Six spin-polarized electrons in a two-dimensional parabolic dot

N = 6 spin-polarized electrons have H = Σ½(pᵢ² + rᵢ²) + ΣV(rᵢⱼ) on ℝ², in oscillator units, with V = 10/r for each of 15 pair distances r. The ratio of the oscillator length to the effective Bohr radius is thus 10. E is the ground-state energy.

Bounds are rounded outwards (lower ones down, upper ones up), and the constants in the tangent bound in the safe direction. Gaps come from the printed numbers.

Filling shells gives 1 × 1 + 2 × 2 + 3 × 3 = 14 for V = 0, of which 13 is internal. Keeping fractions x of the internal kinetic energy and y of the trap leaves 13√(xy).

Tangent: convexity in r² gives 1/r ≥ 3/(2 × 4.05) − r²/(2 × 4.05³). Over 15 pairs that uses 6 × 10/4.05³ ≤ 0.903205 of the trap, so E ≥ 1 + 13√0.096795 + 225/4.05, at least 60.60.

Pairs: give them 0.9 of the kinetic energy and 0.99 of the trap, as 1.8p²/6 + 0.99r²/12 + 10/r each. Its levels are certified to be at least 4.1101 in odd states. So E ≥ 1 + 13√(0.1 × 0.01) + 15 × 4.1101 ≥ 63.06. Giving them everything, as Hall and Post do, yields 63.12, which is better.

Onsager: centre a countercharge 6 on the centre of mass, ρ = 0, with surface density ∝ √(5.45² − ρ²). In the plane its potential is at least 4.5π(1 − ρ²/59.405)/5.45, and its self-energy is 10.8π/5.45. Spreading each electron on a sphere of radius 5.45/√18 costs at most √18/5.45. As field energy is positive, ΣV + 0.873319 × ½Σρᵢ² ≥ 10 × (9.3383 − 4.6708) up to rounding, so E ≥ 1 + 13√0.126681 + 46.6750, at least 52.30.

From above, take the closed-shell determinant at internal frequency Ω. By relative quanta q, with 1/r in units of √(πΩ/2):
q | pairs | ⟨1/r⟩ | product
1 | 21/2 | 1/2 | 5.2500
3 | 9/2 | 3/8 | 1.6875
The sum is 6.9375, so the energy is 1 + 6.5(Ω + 1/Ω) + 86.9487√Ω, and Ω = 0.27 gives E ≤ 72.01.

Relative to the shift 72.01 − 14, the gaps are 20% for the tangent, 15% for pairs and 34% for Onsager, so 63.12 ≤ E ≤ 72.01.

For other N:
N | free | tangent point | tangent bound | radius | Onsager | Ω | upper
3 | 5 | 3.25 | 16.26 | 4.6 | 11.18 | 0.33 | 18.53
5 | 11 | 3.85 | 43.48 | 5.2 | 35.75 | 0.29 | 51.33
7 | 18 | 4.25 | 80.16 | 5.7 | 71.87 | 0.26 | 96.39
12 | 40 | 5.05 | 207.22 | 6.75 | 207.00 | 0.23 | 256.11